Bottom of the lowest band, from local energies, in a tetragonal lattice with space group P4/mmm

A particle in the infinite continuum has H = −∇² + V, where

V = −C₁ + 2 C₂
C₁ = cos x + cos y
C₂ = cos x cos z + cos y cos z

The coordinates are the phases bᵢ·r of the cell's reciprocal basis, so ∇² = ∂x² + ∂y² + 0.75∂z², with energies in units of ħ²b₁²/2m. Reciprocal vectors G = (h, j, l) have integer entries, and |G|² = h² + j² + 0.75l². Bound the least energy E₀, which is measured from V's mean.

Bounds are rounded outwards (lower ones down, upper ones up). Percentages come from the printed numbers.

Term by term, V ≥ v = −(1×2 + 2×2) = −6. To improve on E₀ ≥ −6, write H = (∇ + ∇S)†·(∇ + ∇S) + ε, with S real and periodic. Here ε = V + ∇²S − |∇S|² is the local energy of exp(−S). The first term is nonnegative and annihilates exp(−S), so min ε ≤ E₀ ≤ max ε (Barta).

Build S from C₁ and C₂. Each symmetrized wave C below has −∇²C = tC, so its coefficient in ∇Cᵢ·∇Cⱼ is that in CᵢCⱼ times (tᵢ + tⱼ − t)/2.

wave | t | size at most
C₁ | 1 | 2
C₂ | 1.75 | 2
C₃ = cos z | 0.75 | 1
C₄ = cos x cos y | 2 | 1
C₅ = cos x cos y cos z | 2.75 | 1
C₆ = cos 2z | 3 | 1
C₇ = cos 2x + cos 2y | 4 | 2
C₈ = cos 2x cos z + cos 2y cos z | 4.75 | 2
C₉ = cos x cos y cos 2z | 5 | 1
C₁₀ = cos 2x cos 2z + cos 2y cos 2z | 7 | 2

C₁² = 1 + 2 C₄ + (1/2) C₇, so |∇C₁|² = 1 − (1/2) C₇
C₁C₂ = C₃ + 2 C₅ + (1/2) C₈, so ∇C₁·∇C₂ = C₃ − (1/2) C₈
C₂² = 1/2 + C₄ + (1/2) C₆ + (1/4) C₇ + C₉ + (1/4) C₁₀, so |∇C₂|² = 7/8 + (3/4) C₄ + (1/8) C₆ − (1/16) C₇ − (3/4) C₉ − (7/16) C₁₀

For S = s₁C₁ + s₂C₂, ε has mean −s₁² − 0.875 s₂², and its terms include C₁ times −1 − s₁ and C₂ times 2 − 1.75 s₂.

The coefficients −1 and 8/7 would make ∇²S cancel V. Tuned for a term-by-term estimate, S = 0.5 C₂ gives
ε = −0.21875 − C₁ + 1.125 C₂ − 0.1875 C₄ − 0.03125 C₆ + 0.015625 C₇ + 0.1875 C₉ + 0.109375 C₁₀.
The waves add up to at most 4.907 in size, so E₀ ≥ −5.13.

Tuned for the true minimum, S = −0.36 C₁ + 0.67 C₂ gives
ε = −0.5223875 − 0.64 C₁ + 0.8275 C₂ + 0.4824 C₃ − 0.336675 C₄ − 0.0561125 C₆ + 0.09285625 C₇ − 0.2412 C₈ + 0.336675 C₉ + 0.19639375 C₁₀.
Subdivision proves −3.14 ≤ ε ≤ 3.0 everywhere.

Since min ε is concave in S, it can be maximized numerically, and then proved by subdivision. The listed waves join S in order of their terms' sizes in the last ε above. The shortfall is measured from the upper end of −2.6523 ≤ E₀ ≤ −2.6522, which Ritz's method and a Schur complement give in 844 fully symmetric functions (the ground state is positive, so it has that symmetry).

waves in S | rounded coefficients of C₁, C₂ | E₀ ≥ | relative shortfall | time
C₁ and C₂ | −0.36, 0.67 | −3.137 | 18% | 68 ms
+ C₃, C₈ | −0.89, 0.49 | −2.795 | 5.4% | 0.5 s
+ C₄, C₉, C₁₀ | −0.85, 0.52 | −2.779 | 4.8% | 1.8 s
+ C₅, C₆, C₇ | −0.94, 0.42 | −2.732 | 3.0% | 4.1 s
+ 10 more from the previous row's ε | −1.1, 0.47 | −2.677 | 0.94% | 1.1 s

Add one wave to C₁ and C₂ and optimize again, for six of the eight others. C₃ with a rounded coefficient of 0.80 gives E₀ ≥ −2.959 (removing 37% of the shortfall), C₄ with −0.27 gives −3.097 (8.3%), C₇ with 0.060 gives −3.039 (20%), C₈ with −0.067 gives −2.958 (37%), C₉ with 0.078 gives −3.101 (7.4%) and C₁₀ with 0.042 gives −2.897 (50%).

Second-order perturbation theory gives −1²×1/1 − 2²×(1/2)/1.75 ≈ −2.143, which is provably too high, by about 19% of |E₀|.